Is there a gap in a weighted Fredkin chain?

Each site of an infinite chain has the states |u⟩, |d⟩, and H = Σhᵢ, where hᵢ acts on 3 consecutive sites as P₁ + P₂ + P₃, with orthogonal projectors on
P₁: |udu⟩ − 3|uud⟩
P₂: 2|dud⟩ − 3|udd⟩
P₃: the span of |duu⟩, |ddu⟩
Bound Δ, the infimum of the positive spectrum over all finite defects and domain walls between zero-energy states.

All bounds are rounded outwards (lower ones down, upper ones up). The percentage width comes from the printed bounds, as does the percentage after “at least”, which is rounded down.

The moves conserve the count N(d). Up to period 3, the repeating patterns on which no term acts are u and d.

Upper bounds. H maps a finite defect in such patterns only to other shapes and positions of it, and any positive level among these is at least Δ (z is the Bloch phase per step, tried at ±1). A search of hundreds of defects for low levels gave these examples:
- …uuu d uuu… only hops, in steps of 1. On it 10H = 20 − 3z − 3z⁻¹. At z = 1 this is 7/5.
- …ddd u ddd… only hops, in steps of 1. On it 13H = 26 − 6z − 6z⁻¹. At z = 1 this is 14/13.
- …uuu ddd… reaches more than 1000 shapes. Keeping 3, 10, 40, 200, 1000 of them, always adding the narrowest neighbour (widths up to 3, 5, 7, 9, 11), and minimizing ⟨H²⟩/⟨H⟩, which ignores zero modes, gives Δ ≤ 1.0762, 0.9392, 0.93731, 0.93729, 0.93729.

On 4 sites, h₁+h₂ splits the strings on which it acts into connected classes:
uuud uudu uduu: [[9,−3,0], [−3,10,−3], [0,−3,11]]/10, characteristic polynomial (x − 1)(100x² − 200x + 81), eigenvalues (10 − √19)/10, 1, (10 + √19)/10
uudd udud: [[207,−99], [−99,53]]/130, characteristic polynomial 130x² − 260x + 9, eigenvalues 0.0352, 1.96
uddu duud dudu: [[220,0,−60], [0,247,−39], [−60,−39,53]]/130, characteristic polynomial (x − 2)(130x² − 260x + 49), eigenvalues 0.211, 1.79, 2
uddd dudd ddud: [[9,−6,0], [−6,13,−6], [0,−6,17]]/13, characteristic polynomial (x − 1)(169x² − 338x + 81), eigenvalues (13 − 2√22)/13, 1, (13 + 2√22)/13
duuu (and 1 more with this spectrum): 1
dduu: 2

On 5 sites, h₁+h₂+h₃ has these lowest classes:
uuuud uuudu uuduu uduuu: [[9,−3,0,0], [−3,10,−3,0], [0,−3,20,−3], [0,0,−3,11]]/10, characteristic polynomial (x − 1)(50x³ − 200x² + 236x − 81), eigenvalues 0.612, 1, 1.22, 2.17
uuudd uudud uuddu uduud ududu: [[207,−99,0,0,0], [−99,170,0,−39,0], [0,0,337,0,−99], [0,−39,0,260,−39], [0,0,−99,−39,66]]/130, eigenvalues 0.210, 0.641, 1.95, 2.35, …
uuddd ududd uddud duudd dudud: [[207,−99,0,0,0], [−99,143,−60,0,0], [0,−60,260,0,−60], [0,0,0,337,−99], [0,0,−60,−99,93]]/130, eigenvalues 0.280, 0.513, 1.90, 2.40, …
udddu duddu dduud ddudu: [[220,−60,0,0], [−60,260,0,−60], [0,0,377,−39], [0,−60,−39,183]]/130, characteristic polynomial 1690x⁴ − 13520x³ + 38627x² − 46348x + 19632, eigenvalues 1.03, 1.55, 2.45, 2.97
udddd duddd ddudd dddud: [[9,−6,0,0], [−6,13,−6,0], [0,−6,26,−6], [0,0,−6,17]]/13, characteristic polynomial (x − 1)(169x³ − 676x² + 721x − 162), eigenvalues 0.306, 1, 1.32, 2.37
duuuu (and 1 more with this spectrum): 1

A short certificate, checked exactly, is M = 0.25{h₁,h₂} + 0.22{h₂,h₃} + 0.53{h₃,h₄} + 0.5{h₁,h₃} + 0.5{h₂,h₄} + {h₁,h₄} + ΣᵢΣ_P aᵢ(P) Pᵢ ≥ 0, where h = ΣP:
projector | a₁, a₂, a₃, a₄ | 1 − Σa
P₁ | 0.2, 0.05, 0.2, 0.19 | 0.36
P₂ | 0.1, 0.25, 0.22, 0.07 | 0.36
P₃ | 0.01, 0.44, 0.18, 0.01 | 0.36
The anticommutators have total weight 1 at each distance up to 3, as in H², and farther terms commute and have products ≥ 0. So the translates of M add up to at most H² − 0.36H, and Δ ≥ 0.36.

Lower bounds. Let εₘ be the least nonzero level of m consecutive terms with open ends. Terms more than 2 apart commute, so their products are ≥ 0, and ‖h‖ ≤ 1. Squaring the block and adding its translates, as Knabe did, then gives Δ ≥ (mεₘ − 2²)/(m − 2), which no length below makes positive. More flexibly, a semidefinite program makes Σᵢⱼhᵢhⱼ/(m − |i − j|) − γΣhᵢ/m + Y⊗1 − 1⊗Y ≥ 0 on the block, where Y acts on the excited states of m − 1 terms, within each class of strings that they connect. Over all translates Y cancels and only distant products are missing, so H² ≥ γH and Δ ≥ γ.
m | largest matrix | εₘ ≥ | in the class of | unknowns in Y | γ | seconds
3 | 5 | 0.2099 | uuudd | 24 | 0.167 | 0.05
4 | 9 | 0.3022 | uuuddd | 74 | 0.720 | 0.08
5 | 14 | 0.3082 | udddddd | 230 | 0.880 | 0.1
6 | 28 | 0.3082 | uddddddd | 762 | 0.9348 | 0.4
7 | 48 | 0.3082 | udddddddd | 2576 | 0.93698 | 4
8 | 90 | 0.3082 | uddddddddd | – | not run | 0.07
9 | 165 | 0.3082 | udddddddddd | – | not run | 0.3

What mattered at m = 6. Each version of that inequality is limited by a worst block state (uncertified), whose products at distance 0, 1, … add up to about the best γ, in units of its energy. With Y = 0 it has 37, 59, 4, <1, ≈0, ≈0% of its energy on successive terms, whereas Y forces equal shares.
version | % of its energy in the leading parts of h | products by distance | γ
Y = 0 | P₂: 90, P₃: 10 | 1.000, −0.956, 0.162, ≈0, ≈0, ≈0 | 0.206
no products beyond distance 2 | P₃: 56, P₂: 42, P₁: 2 | 1.000, −0.375, −0.454 | 0.170
full | P₁: 65, P₂: 30, P₃: 5 | 1.000, −0.242, −0.229, 0.365, 0.016, 0.026 | 0.9348

So 0.93698 ≤ Δ ≤ 0.93729, a width of 0.033% of the upper bound. The level ε₉ ≤ 0.3083, with 37, 58, 5, <1, ≈0, ≈0, ≈0, ≈0, ≈0% of its energy on successive terms, lies at least 67% below Δ: the ends put it inside the bulk gap.